Quantum bond vibrations in a C₁₈H₁₂ skeleton with one five-membered ring, two six-membered rings and one seven-membered ring

In a Su–Schrieffer–Heeger model without Coulomb terms, 18 π electrons in all, each of spin ½, move on 18 carbon atoms, bonded along 1–2–3–4–5–6–7–8–9–10–11–12–13–14–15–1, 3–12, 6–11, 8–18–17–16–9. The one-electron matrix h has −t on each of the 21 bonds, and each t is the coordinate of its own untruncated oscillator, with the potential (t − 1)²/κ and the quantum ω. In units of an unstrained bond's hopping, κ = 0.8 and ω = 0.05. Enclose the ground energy E, counted from the free oscillators' zero-point energy.

Bounds are rounded outwards (lower ones down, upper ones up), and both terms of a bond's energy are rounded so as to lower it. The tables' gaps come from the printed numbers.

At t = 1, det(x + h) = x¹⁸ − 21x¹⁶ + 180x¹⁴ − 2x¹³ − 819x¹² + 26x¹¹ + 2151x¹⁰ − 122x⁹ − 3311x⁸ + 258x⁷ + 2886x⁶ − 242x⁵ − 1297x⁴ + 76x³ + 247x² + 2x − 12. The occupied Hückel levels are −2.487, −2.180, −1.769, −1.501, −1.375, −1.139, −0.914, −0.718, −0.243, which before rounding give −24.655. A Lewis structure that doubles 1–15, 2–3, 4–5, 6–7, 8–18, 9–10, 11–12, 13–14, 16–17, at t = 1.8, gives E ≤ −9·2.8 = −25.2.

At any geometry the electrons' energy is at least −tr|X|, with X = h − μ, and tr|X| ≤ tr(A + XA⁻¹X)/2 for every matrix A > 0. That is quadratic in the t's, so H lies above a set of softened harmonic oscillators. For μ = 0 and a diagonal A, each atom adds −A/2. A bond gains −ct², with c the mean of 1/A on its two atoms, and its ground energy is −c/(1 − κc) + (ω/2)(√(1 − κc) − 1).
A = 2.3, as in McClelland's bound, gives E ≥ −18·1.15 − 21(0.6667 + 0.0049) = −34.8036. Better, take A = 2.2 on the twelve atoms with two bonds and 2.6 on the six atoms with three bonds:
seven bonds of type 2–2: c = 5/11, 1 − κc = 7/11, energy −0.7143 − 0.0051
ten bonds of type 2–3: c = 60/143, 1 − κc = 95/143, energy −0.6316 − 0.0047
four bonds of type 3–3: c = 5/13, 1 − κc = 9/13, energy −0.5556 − 0.0042
So E ≥ −(12·2.2 + 6·2.6)/2 − 7·0.7194 − 10·0.6363 − 4·0.5598 = −34.638.

From above, relaxing the bonds to t = 1 + κp, with p the bond order, moves the levels to −3.59, −3.18, −2.63, −2.25, −2.03, −1.74, −1.39, −1.03, −0.40, at an elastic cost of 5.924. From the unrounded levels, that determinant gives E ≤ −30.560, and mixing in states with one phonon and one electron–hole pair gives E ≤ −30.599 (30 ms). The unrounded levels' HOMO–LUMO gap goes from 0.561 to 0.913. The tables give upper minus lower bound relative to the upper bound's gain over Hückel, here 5.944. The choice A = |X|, with μ at the Fermi level, makes the inequality exact at one geometry. At the relaxed one its diagonal is 1.97, 1.87, 2.23, 1.97, 1.94, 2.29, 1.86, 2.28, 2.28, 1.87, 2.26, 2.20, 1.88, 1.96, 1.90, 1.85, 2.02, 1.85. The first two rows are worked above, and each later bound is a separate certificate with a full matrix A.
A | E ≥ | gap
a number | −34.8036 | 71%
by number of bonds | −34.638 | 68%
|X| with every t ≈ 1.47 | −30.930 | 5.6%
|X| at the relaxed geometry | −30.755 | 2.6%
optimized (30 ms) | −30.748 | 2.5%

At the relaxed geometry the comparison potential touches the true one and is convex, so for classical nuclei that geometry is the global minimum (to 10⁻⁶ in energy). The optimized A leaves frequencies of 0.40 to 0.83 times ω. Against the determinant it loses 0.188, 2.5% of that in the potential's minimum and 97.5% in zero-point energy, while the phonon admixture gains 0.039. Uncertified:
bonds | Hückel p | relaxed t | mean t in the lower bound
1–2 | 0.67 | 1.53 | 1.53
1–15 | 0.63 | 1.51 | 1.50
2–3 | 0.57 | 1.46 | 1.46
3–4 | 0.52 | 1.38 | 1.38
3–12 | 0.51 | 1.42 | 1.41
4–5 | 0.76 | 1.64 | 1.63
5–6 | 0.51 | 1.36 | 1.37
6–7 | 0.63 | 1.53 | 1.52
6–11 | 0.48 | 1.37 | 1.38
7–8, 9–10 | 0.59 | 1.46 | 1.46
8–9 | 0.45 | 1.36 | 1.36
8–18 | 0.56 | 1.46 | 1.45
9–16 | 0.56 | 1.45 | 1.45
10–11 | 0.64 | 1.54 | 1.53
11–12 | 0.47 | 1.35 | 1.35
12–13 | 0.59 | 1.47 | 1.47
13–14, 16–17, 17–18 | 0.66 | 1.53 | 1.53
14–15 | 0.64 | 1.51 | 1.51

one change | range of relaxed t | E ≥, relaxed A | E ≥, optimized A | E ≤ | gap
ω = 0.03 | as above | −30.677 | −30.674 | −30.584 | 1.5%
ω = 0.3 | as above | −31.725 | −31.592 | −30.769 | 13%
ω = 0.5 | as above | −32.502 | −32.203 | −30.879 | 21%
ω = 1 | as above | −34.443 | −33.595 | −31.099 | 39%
κ = 0.1 | 1.05 to 1.08 | −25.419 | −25.419 | −25.397 | 3.0%
κ = 0.2 | 1.09 to 1.15 | −26.183 | −26.182 | −26.140 | 2.8%
κ = 0.3 | 1.13 to 1.23 | −26.945 | −26.944 | −26.883 | 2.7%
κ = 1.2 | 1.51 to 2.00 | unstable | −33.805 | −33.578 | 2.5%
κ = 1.5 | 1.59 to 2.28 | unstable | −36.148 | −35.817 | 3.0%